Stability against breakup of charges (−1, +5, −1, −1, −2) of masses (3, 2, 2, 1, 1)

Five point charges move in continuous three-dimensional space, with H = Σ pᵢ²/2mᵢ + Σᵢ<ⱼ qᵢqⱼ/rᵢⱼ and ħ = 1. Particles 1 to 5 have charges −1, +5, −1, −1, −2 and masses 3, 2, 2, 1, 1. E is the bottom of the spectrum, at zero total momentum. Labels such as 12 name groups of particles. Is there a bound state, and by how much?

All bounds are rounded outwards (lower ones down, upper ones up). Percentages come from the printed numbers and, except the first trial function's, are rounded down.

By the HVZ theorem the continuum starts at the lowest breakup into two fragments. A trial energy proves binding only against lower bounds on those. A fragment with no attraction counts as 0, and a pair with attraction −g/r and ν = 1/mᵢ + 1/mⱼ has −g²/(2ν). Triples are bounded below by a verified local energy (Barta) or by their pairs, and quadruples by a splitting into triples. Upper bounds come from Gaussians or from their own breakups. Rounded outwards:
12: g = 5, ν = 5/6, energy −15
23: g = 5, ν = 1, energy −12.5
24: g = 5, ν = 1.5, energy [−8.334, −8.333]
25: g = 10, ν = 1.5, energy [−33.334, −33.333]
123: [−25.500, −25.449], at least 69% below its pair 12
124: [−21.464, −21.421], at least 42% below its pair 12
125: [−41.875, −41.784], at least 25% below its pair 25
234: [−18.932, −18.895], at least 51% below its pair 23
235: [−39.899, −39.821], at least 19% below its pair 25
245: [−37.141, −37.074], at least 11% below its pair 25
1234: [−30.014, −29.703]
1235: [−46.628, −46.031]
1245: [−44.222, −43.835]
2345: [−42.236, −41.911]

The breakups are:
fragments | their charges | energy
1235 + 4 | +1, −1 | [−46.628, −46.031]
1245 + 3 | +1, −1 | [−44.222, −43.835]
2345 + 1 | +1, −1 | [−42.236, −41.911]
125 + 34 | +2, −2 | [−41.875, −41.784]
235 + 14 | +2, −2 | [−39.899, −39.821]
245 + 13 | +2, −2 | [−37.141, −37.074]
134 + 25 | −3, +3 | [−33.334, −33.333]
1234 + 5 | +2, −2 | [−30.014, −29.703]
123 + 45 | +3, −3 | [−25.500, −25.449]
124 + 35 | +3, −3 | [−21.464, −21.421]
234 + 15 | +3, −3 | [−18.932, −18.895]
345 + 12 | −4, +4 | −15
145 + 23 | −4, +4 | −12.5
135 + 24 | −4, +4 | [−8.334, −8.333]
1345 + 2 | −5, +5 | 0
The lowest is 1235 + 4. If the lowest breakup has oppositely charged fragments, their 1/r tail binds them. Here every breakup is of that type. So the system is bound whatever a trial function gives.

A first trial function is exp(−Σ aᵢⱼrᵢⱼ²), with a₁₂ = 5.8, a₂₃ = 2.3, a₂₄ = 0.18, a₂₅ = 11 and the rest zero. Its kinetic energy is (3/2)Σaν ≈ (3/2)(5.8 × 5/6 + 2.3 × 1 + 0.18 × 1.5 + 11 × 1.5) ≈ 35.9. Each ⟨1/r⟩ is √(8/(πΩ)), where Ω is the pair's resistance in a network of conductances aᵢⱼ: Ω₁₂ = 0.1724, Ω₁₃ = 0.6072, Ω₁₄ = 5.728, Ω₁₅ = 0.2633, Ω₂₃ = 0.4348, Ω₂₄ = 5.556, Ω₂₅ = 0.09091, Ω₃₄ = 5.990, Ω₃₅ = 0.5257, Ω₄₅ = 5.646. The potential energy is −5 × 3.843 + 2.048 + 0.6668 + 2 × 3.110 − 5 × 2.420 − 5 × 0.6770 − 10 × 5.293 + 0.6520 + 2 × 2.201 + 2 × 0.6716 ≈ −72.3. The total, about −36.4, is 22% short of −46.628.

Sums of such Gaussians, with every aᵢⱼ locally optimized as a random search adds terms, under a growing cap on their widths, give in ball arithmetic the upper bounds U. Margins are relative, and rounded down.
Gaussians | U | margin below −46.628 | below −46.031 (no proof) | seconds
1 | −37.8 | −19.0% | −17.9% | 0.02
4 | −44.4 | −4.78% | −3.55% | 0.1
12 | −46.0 | −1.35% | −0.0674% | 0.5
35 | −46.534 | −0.202% | 1.09% | 1.3
100 | −46.677 | 0.105% | 1.40% | 3.8
300 | −46.706 | 0.167% | 1.46% | 24

U first passes −46.628 with 100 Gaussians. The system is bound, by at least 0.0780. A separate splitting of H into triples gives E ≥ −47.84, so the binding energy is at most 1.81.

In the last trial state (⟨1/r⟩ is rounded so as to raise the energy, and ⟨r⟩ is uncertified):
pairs | qᵢqⱼ | ⟨1/r⟩ | ⟨r⟩ | ⟨r⟩ of the pair alone
12 | −5 | 5.2367 | 0.296 | 0.250
13 | +1 | 2.8933 | 0.477 | –
14 | +1 | 1.2864 | 1.19 | –
15 | +2 | 3.6016 | 0.376 | –
23 | −5 | 3.8701 | 0.407 | 0.300
24 | −5 | 1.4183 | 1.16 | 0.450
25 | −10 | 6.1793 | 0.248 | 0.225
34 | +1 | 1.1898 | 1.23 | –
35 | +2 | 2.9250 | 0.473 | –
45 | +2 | 1.2923 | 1.19 | –